7 repelling beads joined by 11 springs

Classical beads a to g move in a plane. Each of the springs ab, af, bc, bg, cd, cg, de, df, dg, ef, eg has the energy r²/2, and each of the 21 pairs of beads adds −ln r, r being their distance. Springs can cross. Enclose the lowest energy E₀.

Bounds are rounded outwards (lower ones down, upper ones up), the best c down, and energies in other dimensions up. Unless stated otherwise, gaps come from the printed bounds, and shares of the gap are rounded so that they add up.

For any w > 0, −ln r ≥ m(w) − wr²/2 with m = (1 + ln w)/2, and equality at w = 1/r². Giving each pair a weight w leaves Σ m(w) plus a quadratic form in the positions, with the matrix Ω = L − L(w), where L is the springs' graph Laplacian and L(w) that of the weights. So Ω ⪰ 0 proves E₀ ≥ Σ m(w).

Equal weights. The degrees are 2, 3, 3, 4, 3, 3, 4, and det(λ − L) = λ(λ − 5)(λ² − 6λ + 7)(λ³ − 11λ² + 37λ − 37). Its lowest nonzero root, 1.5858, must cover the eigenvalue 7w of L(w), so w = 0.2265 (rounded down) and E₀ ≥ −5.10.

Paths. There are 11, 10 pairs at graph distances D = 1, 2. Try w = c/D². By Cauchy–Schwarz a pair's r² is at most D times the sum of r² along a shortest path, so it loads each spring there by c/D, shared equally among such paths. The loads, divided by c, are
ab af: 1 + 3/2 = 2.5
bg df: 1 + (5/2)/2 = 2.25
cd eg: 1 + 2/2 = 2
bc ef: 1 + (3/2)/2 = 1.75
dg: 1 + 1/2 = 1.5
cg de: 1 + (1/2)/2 = 1.25
Loads up to 1 keep Ω ⪰ 0, so c ≈ 0.4000. The unrounded c gives m ≈ 0.0419, −0.6513 and E₀ ≥ −6.06. Testing Ω directly allows c = 0.5395, for −2.92.

Free weights. E is convex in the Gram matrix of the beads, so its minimum in 6 dimensions is easy to find, and its unrounded distances give the best w, here rounded down.
pairs | D | r | w | m | r in 2D
ab af | 1 | 1.636 | 0.373 | 0.0069 | 1.64–1.65
bc ef | 1 | 1.314 | 0.579 | 0.2268 | 1.24–1.31
bg df | 1 | 1.494 | 0.448 | 0.0985 | 1.46–1.54
cd eg | 1 | 1.527 | 0.428 | 0.0757 | 1.68
cg de | 1 | 1.014 | 0.971 | 0.4853 | 0.89
dg | 1 | 1.005 | 0.989 | 0.4945 | 0.80
ac ae | 2 | 2.688 | 0.138 | −0.4903 | 2.72–2.76
ad ag | 2 | 2.474 | 0.163 | −0.4070 | 2.40–2.52
bd fg | 2 | 2.022 | 0.244 | −0.2053 | 1.98–2.08
be cf | 2 | 2.621 | 0.145 | −0.4655 | 2.76–2.77
bf | 2 | 2.300 | 0.189 | −0.3330 | 2.35
ce | 2 | 2.390 | 0.175 | −0.3715 | 2.56
Ω has the diagonal 0.652, 1.022, 0.564, 0.757, 0.564, 1.022, 0.757, and exact elimination finds only the positive pivots 0.652, 0.419, 0.336, 0.008, 0.01, 0.003. So E₀ ≥ −1.56. Weights of 14 digits (<0.01 s) give −1.55, and with the best of 150 descents in 2D,
−1.55 ≤ E₀ ≤ −1.42.

Relative to the spring energy, which the virial theorem fixes at 10.5, the gap is 35% with equal weights, 44% with paths, 14% with the best c and 1.2% with free weights. The relaxed optimum spans 3 dimensions (numerically), with Σx² = 5.57, 5.51, 0.436 along its principal axes. The trial has Σx² = 6.35, 5.61. Of the gap, from unrounded values, 5.4% is the quadratic form Ω, and the tangents lose 94.6%, led by the rows of dg (36.2%), cg (27.0%) and cd (15.3%). The best energies found in 1D (2.53) and in 3D (−1.54) obey the same bound.